Casimir inequalities for a spin-(½, 1, ½, ½) Heisenberg strip with four sites and one triangle per cell

Each cell n ∈ ℤ has spins aₙ, bₙ, cₙ and dₙ of lengths ½, 1, ½ and ½ (ħ = 1), and

H = Σₙ [2 (aₙ·bₙ + bₙ·cₙ + aₙ·cₙ) + cₙ·dₙ + dₙ·aₙ₊₁].

Bound the ground-state energy per cell, e, in exact rationals by adding angular momenta.

Bounds and percentage ranges are rounded outwards (lower ends down, upper ends up), but a fraction's decimal after ≈ is rounded to the nearest. The gap and percentages come from the printed bounds.

Averaged over n, let x = ⟨aₙ·bₙ + bₙ·cₙ⟩/2, y = ⟨aₙ·cₙ⟩ and z = ⟨cₙ·dₙ + dₙ·aₙ₊₁⟩/2, so that e = 4x + 2y + 2z. A block here is two groups of spins, with one coupling inside each and one between them. The pairs in a group of total length A add up to [A(A + 1) − Σs(s + 1)]/2, and groups of lengths A ≥ B have a scalar product in [−B(A + 1), AB]. A block's lowest level, averaged over its images under the lattice's symmetries, is a linear inequality on the means, and a linear program combines these.

Single bonds give x ≥ −1, y ≥ −3/4 and z ≥ −3/4, so e ≥ −4 − 3/2 − 3/2 = −7.

Blocks of three spins:
- With a₁ + c₁ of length 0 or 1, b₁·(a₁ + c₁) + 2 a₁·c₁ is at least 0 − 3/2 = −3/2 or −2 + 1/2 = −3/2, so x + y ≥ −3/4 (the last optimum had −7/4).
- c₁·(b₁ + d₁) ≥ −½×(3/2 + 1), so x + z ≥ −5/4 (was −7/4).
Then e = 2(x + y) + 2(x + z) ≥ −3/2 − 5/2 = −4. An optimal point is x = −3/4, y = 0, z = −1/2. Such blocks of four, five or six gain nothing in x, y and z alone.

All two-group blocks of up to six among seven consecutive spins (ordered a₁, b₁, c₁, d₁, a₂, …), with 15 unknowns, stay at −4.

From above, take products of blocks in which two groups at full length are coupled to their least total spin. The projection theorem gives the moments, and a bond between blocks has their product. Periods of 1 and 2 cells were searched.
- Single spins, repeated every cell: point a₁, c₁ up and b₁, d₁ down. Then x = −1/2, y = 1/4 and z = −1/4, so e ≤ −2.
- Pairs, repeated every cell: couple b₁ with c₁ to total spin ½, pointing down, so that ⟨b₁·c₁⟩ = −1, ⟨bᶻ₁⟩ = −2/3 and ⟨cᶻ₁⟩ = 1/6; point a₁ up and d₁ down. Then x = (−1/3 − 1)/2 = −2/3, y = 1/12 and z = (−1/12 − 1/4)/2 = −1/6, so e ≤ −17/6 ≈ −2.8333.
- Up to five spins, repeated every cell: couple a₁ + c₁ (spin 1) with b₁ to a singlet, so that, for example, ⟨a₁·b₁⟩ = −1; point d₁ up. Then x = −1, y = 1/4 and z = 0, so e ≤ −7/2 = −3.5.

Numerically, locally translation-invariant density matrices on 10 spins certify e ≥ −3.74835 (1 s for the best cluster tried), and a matrix-product state of bond dimension 32 certifies e ≤ −3.74822 (0.7 s). The gap between the rational bounds −4 and −7/2 is 0.500, about 13% of |e| ≈ 3.74822. By the numerical bounds, the rational lower bound's own error is 50 to 51% of that gap.

The matrix-product state has x = −0.9202, y = 0.2166 and z = −0.2503 (uncertified). Its excess over −4 is the sum of each inequality's slack times its multiplier:

inequality | slack | multiplier | product
x + y ≥ −3/4 | 0.0464 | 2 | 0.0928
x + z ≥ −5/4 | 0.0795 | 2 | 0.1590

These products, from the rounded means, add up to 0.2518.

With coupling J on the z bonds, e = 4x + 2y + 2Jz. Other blocks then matter too:
- d₁·(c₁ + a₂) ≥ −½×(1 + 1), so z ≥ −1/2.

J | optimal x, y, z | e ≥
0 to 1 | −1, 1/4, −1/4 | −7/2 − (1/2)J
1 to 8 | −3/4, 0, −1/2 | −3 − J